Ground state of a quantum tree with seven Dirichlet ends

The wires are AD, BC, DE, GH, EO, JO of length 1; HI, IJ, IL, AO, HO, JO of length 2; AB, DG, EF, IK, BO, GO of length 4. On each, the Hamiltonian is −d²/dx². At an end marked O, ψ = 0. At the vertices A to L, ψ is continuous and its outgoing slopes add up to zero. Bound the lowest level λ₁.

Bounds are rounded outwards (lower ones down, upper ones up), and the tabulated energies are rounded up. Gaps come from the printed bounds.

The total length is 42, and cutting BC, EF, IK or IL would isolate a part from O, so rearrangement onto an interval with one free end gives λ₁ ≥ π²/7056 ≥ 0.00139.

The torsion function w solves −w″ = 1. Its vertex values, named after the vertices, obey Σ(own − neighbour's)/ℓ = Σℓ/2, summed over a vertex's wires, of lengths ℓ:

7A − B − 4D = 14
−A + 6B − 4C = 18
−2B + 2C = 1
−4A + 9D − 4E − G = 12
−4D + 9E − F = 12
−E + F = 8
−D + 6G − 4H = 18
−2G + 4H − I = 5
−2H + 7I − 2J − K − 2L = 20
−I + 4J = 5
−I + K = 8
−I + L = 2

So (A, B, C, D, E, F, G, H, I, J, K, L) = (6336, 9268, 9573, 6636, 4843, 9723, 7688, 7128, 10086, 3284, 14966, 11306)/610.

wire | ℓ | w, with x from the first end | maximum | ∫w | ∫w²
AB | 4 | 3168/305 + 1953x/610 − x²/2 | 15.51 at x = 1953/610 | 56.49 | 807
AD | 1 | 3168/305 + 121x/122 − x²/2 | 10.88 at x = 121/122 | 10.72 | 115
BC | 1 | 4634/305 + x − x²/2 | 15.69 at C | 15.53 | 241
DE | 1 | 3318/305 − 744x/305 − x²/2 | 10.88 at D | 9.49 | 91
DG | 4 | 3318/305 + 1483x/610 − x²/2 | 13.83 at x = 1483/610 | 52.30 | 686
EF | 4 | 4843/610 + 4x − x²/2 | 15.94 at F | 53.09 | 727
GH | 1 | 3844/305 − 51x/122 − x²/2 | 12.60 at G | 12.23 | 150
HI | 2 | 3564/305 + 2089x/610 − x²/2 | 16.53 at I | 28.89 | 421
IJ | 2 | 5043/305 − 2791x/610 − x²/2 | 16.53 at I | 22.58 | 276
IK | 4 | 5043/305 + 4x − x²/2 | 24.534 at K | 87.47 | 1936
IL | 2 | 5043/305 + 2x − x²/2 | 18.53 at L | 35.74 | 639
AO | 2 | 3168/305 − 1279x/305 − x²/2 | 10.39 at A | 11.05 | 79
BO | 4 | 4634/305 − 1097x/610 − x²/2 | 15.19 at B | 35.72 | 397
EO | 1 | 4843/610 − 2269x/305 − x²/2 | 7.939 at E | 4.05 | 22
GO | 4 | 3844/305 − 351x/305 − x²/2 | 12.60 at G | 30.54 | 288
HO | 2 | 3564/305 − 1477x/305 − x²/2 | 11.69 at H | 12.35 | 99
JO | 1 | 1642/305 − 2979x/610 − x²/2 | 5.384 at J | 2.78 | 10
JO | 2 | 1642/305 − 516x/305 − x²/2 | 5.384 at J | 6.05 | 23

For a positive function, the least value of −w″/w is a lower bound (Barta), so λ₁ ≥ 1/max w ≥ 0.04075. As a trial state, w gives λ₁ ≤ ∫w/∫w² ≈ 487.1/7007, at most 0.06952.

Grounding one more vertex (ψ = 0 there) gives a lowest level of at most λ₂. The new torsion function peaks at 887/37 for A, 24.36 for B, 24.41 for C, 259/11 for D, 24.07 for E, 24.39 for F, 61/3 for G, 125/7 for H, 15.46 for I, 21.21 for J, 15.75 for K and 16.71 for L. With I grounded it has A = 2184/223, B = 3322/223, C = 6867/446, D = 2211/223, E = 1663/223, F = 3447/223, G = 1835/223, H = 4785/892, J = 5/4, K = 8, L = 2 and peaks at F, so Barta gives λ₂ ≥ 0.0646.

With more digits, the energy of w is 487.07/7006.8 ≈ 0.06951, and its variance is 42/7006.8 − 0.06951² ≈ 0.00116. Temple's inequality needs λ₂ above that energy, so 0.0646 is of no use with w. Each further step solves −v″ = w and replaces w by v. The table gives its energy and variance, and Temple's bound both with λ₂ ≥ 0.0646 and with λ₂ ≥ 0.0855, which an exact count of levels proves.

step | upper | variance | lower, with 0.0646 | with 0.0855 | smaller gap/upper | time so far
1 | 0.06952 | 0.00116 | no bound | no bound | – | <1 ms
2 | 0.06508 | 0.0001008 | no bound | 0.06014 | 7.6% | 3 ms
3 | 0.0632474 | 4.858×10⁻⁵ | 0.02733 | 0.06106 | 3.5% | 6 ms
4 | 0.06227 | 2.579×10⁻⁵ | 0.05120 | 0.06115 | 1.8% | 9 ms

With the bound on λ₂ at 1.37 times the last energy, this converges slowly. On a wire of length ℓ, a solution of energy k² is fixed by its end values, which allows an exact count. The number of levels below k² is Σ⌊kℓ/π⌋ plus the number of negative Gaussian pivots of the vertex matrix with diagonal Σ cot kℓ and off-diagonals −1/sin kℓ.

Here every kℓ is below π, so only the pivots count.

k | pivots, A to L | count
0.2473 | 6.47, 5.05, 0.659, 5.32, 5.44, 0.394, 4.75, 4.15, 5.15, 6.81, 0.344, 0.00092 | 0
0.2474 | 6.47, 5.05, 0.658, 5.32, 5.44, 0.394, 4.75, 4.15, 5.15, 6.80, 0.344, −0.0015 | 1

The count alone gives 0.061157 ≤ λ₁ ≤ 0.061207.